Local energies of the spin-(½, 3/2) XXZ comb with single-ion anisotropy

Each cell n ∈ ℤ has spins aₙ and bₙ of lengths ½ and 3/2 (ħ = 1), and

H = Σₙ [aˣₙaˣₙ₊₁ + aʸₙaʸₙ₊₁ + 0.5 (aᶻₙaᶻₙ₊₁ + aᶻₙbᶻₙ) + aˣₙbˣₙ + aʸₙbʸₙ − 0.5 (bᶻₙ)²].

Bound the ground-state energy per cell, e, by Barta's inequality with Jastrow functions.

Bounds are rounded outwards (lower ones down, upper ones and ⟨H⟩ up), but values after ≈ are rounded to the nearest. Gaps come from the printed bounds.

Turning a₁, b₂, a₃, b₄, … by π about z leaves no positive off-diagonal element. The ground state is then nonnegative, so for any ψ > 0, e is an average of the local energy Hψ/ψ per cell over configurations, and at least its minimum. For spins of length s and z component m, put ψ = φ Π √binomial(2s, s + m). A step from m to m ± 1 then contributes s ∓ m in place of a square root. A pattern lists the sites in the order a₁, b₁, a₂, … and repeats. Single and double arrows are m = ±½ and ±3/2.

For φ = 1 the local energy is −0.625 on ↑⇑, −0.375 on ↑↑, −1.125 on ↑↓, −2.875 on ↑⇓, −2.75 on ↑↓↓⇑ and −3.625 on ↑⇓↓⇑, and a search of all patterns finds nothing lower than −3.625.

For φ = Πₙ u^((bᶻₙ)²), lowering aᶻₙ and raising aᶻₙ₊₁ multiplies φ by 1; lowering aᶻₙ and raising bᶻₙ, by u^(2bᶻₙ + 1) (with the values before the move).

pattern | local energy | at u = 9/5
↑⇑ | −0.625 | −0.6250
↑↑ | 0.125 − 0.5u² | −1.4950
↑↓ | −1.125 | −1.1250
↑⇓ | −1.375 − 1.5u⁻² | −1.8380
↑↑↓⇑ | −1.375 − 0.75u⁻² − 0.25u² | −2.4165
↑↑↓↓ | −0.625 − 0.5u² | −2.2450
↑⇓↓⇑ | −2.125 − 1.5u⁻² | −2.5880

Each piece of the local energy depends on at most three consecutive spins, so a configuration is a path through overlapping words, and the lowest is a cycle. The table shows a few, including the lowest from a search of them all, the pattern ↑⇓↓⇑, so e ≥ −559/216 ≈ −2.5880.

For φ = Πₙ u^(2 aᶻₙbᶻₙ) v^((bᶻₙ)²) w^(2 bᶻₙaᶻₙ₊₁), lowering aᶻₙ and raising aᶻₙ₊₁ multiplies φ by u^(−2bᶻₙ + 2bᶻₙ₊₁) w^(−2bᶻₙ₋₁ + 2bᶻₙ); lowering aᶻₙ and raising bᶻₙ, by u^(−2bᶻₙ − 1) v^(2bᶻₙ + 1) w^(−2bᶻₙ₋₁ + 2aᶻₙ₊₁).

pattern | local energy | at u = 14/15, v = 14/9, w = 13/12
↑⇑ | −0.625 | −0.6250
↑↑ | 0.125 − 0.5u⁻²v² | −1.2639
↑↓ | −0.125 − w² | −1.2986
↑⇓ | −1.375 − 1.5u²v⁻²w⁴ | −2.1188
↑⇑↓↓ | −0.5 − 0.5u⁻⁴w⁴ − 0.25u⁻²v²w² | −2.2226
↑⇓↓⇑ | −1.625 − 1.5u²v⁻²w⁻⁴ − 0.5u⁶w⁻⁶ | −2.2215
↑↑↓⇑↑⇓ | −25/24 − (1/6)(u⁻²v²w² + u²w⁴ + u⁶w⁻²) − 0.5(u²v⁻²w⁻² + u²v⁻²) | −2.2122
↑⇓↑⇓↓⇑↓⇑ | −1.5 − 0.75(u²v⁻²w⁻² + u²v⁻²w²) − 0.25u⁶ | −2.2122

With words of five spins, the search finds no cycle below the pattern ↑⇑↓↓, so e ≥ −2.2226.

For φ = Πₙ u^(2 aᶻₙbᶻₙ) v^(2 aᶻₙaᶻₙ₊₁) w^((bᶻₙ)²), lowering aᶻₙ and raising aᶻₙ₊₁ multiplies φ by u^(−2bᶻₙ + 2bᶻₙ₊₁) v^(−2aᶻₙ₋₁ + 2aᶻₙ₊₂); lowering aᶻₙ and raising bᶻₙ, by u^(−2bᶻₙ − 1) v^(−2aᶻₙ₋₁ − 2aᶻₙ₊₁) w^(2bᶻₙ + 1).

pattern | local energy | at u = 9/11, v = 11/13, w = 13/9
↑⇑ | −0.625 | −0.6250
↑↑ | 0.125 − 0.5u⁻²v⁻²w² | −2.0516
↑↓ | −0.125 − v⁻² | −1.5217
↑⇓ | −1.375 − 1.5u²v⁻²w⁻² | −2.0472
↑⇓↓⇑ | −1.625 − 1.5u²v²w⁻² − 0.5u⁶v² | −2.0770
↑⇑↓↓↓↓ | −7/24 − (1/3)(u⁻⁴ + u⁻²w²) | −2.0744
↑↑↑↑↓↓↓↓ | −0.25u⁻²v⁻² − 0.5u⁻²w² | −2.0800
↑↑↑⇓↓⇑↓↓ | −0.75 − 0.125(u⁻²v⁻² + u⁶v⁻²) − 0.25u⁻²w² − 0.75u²w⁻² | −2.0830
↑⇓↑⇓↓⇑↓⇑ | −1.5 − 1.5u²w⁻² − 0.25u⁶v⁻² | −2.08602

With words of seven spins, the search finds no cycle below the pattern ↑⇓↑⇓↓⇑↓⇑, so e ≥ −2.0861.

A matrix-product state of bond dimension 32 gives e ≤ −2.0287. Each row below optimizes one factor for every product of z components of its type and of even degree. Distances count places in the order above. The factors printed above were simplified, so a row of the same type can do better. A gap is the distance to −2.0287 as a fraction of that bound's depth below the infinite-temperature energy of −0.625.

products | factors | e ≥ | gap | some lowest patterns | ⟨H⟩ in ψ | time
one site | 1 | −2.521 | 35% | ↑↑↓↓, ↑⇓↓⇑ | −1.615 | 0.01 s
pairs, distance ≤ 1 | 3 | −2.220 | 14% | ↑⇑↓↓, ↑⇓↓⇑, ↑↑↓⇑↑⇓ | −1.674 | 0.03 s
pairs, distance ≤ 2 | 5 | −2.082 | 3.8% | ↑⇓↓⇑, ↑⇑↓↓↓↓, ↑↑↑↑↓⇓ | −1.806 | 0.05 s
pairs, distance ≤ 3 | 7 | −2.080 | 3.7% | ↑⇓↓⇑, ↑⇑↓↓↓↓, ↑↑↑↑↓⇓ | −1.805 | 0.3 s
degree ≤ 4, distance ≤ 2 | 13 | −2.047 | 1.3% | ↑⇑↓⇓, ↑⇓↓⇑, ↑⇑↑↑↓⇓ | −1.863 | 0.5 s
degree ≤ 4, distance ≤ 3 | 25 | −2.0372 | 0.61% | ↑⇑↓⇓, ↑↑↓↓, ↑⇓↓⇑ | −1.871 | 2 s

So local energies and that state give −2.0372 ≤ e ≤ −2.0287. The lower bound comes from the optimized factors of the row “degree ≤ 4, distance ≤ 3”, by a separate certificate that is not printed. For comparison, locally translation-invariant density matrices on six spins give e ≥ −2.0333 (0.6 s), a gap of 0.0046, which is 1.8 times narrower than the 0.0085 of local energies. Altogether, with those density matrices, −2.0333 ≤ e ≤ −2.0287.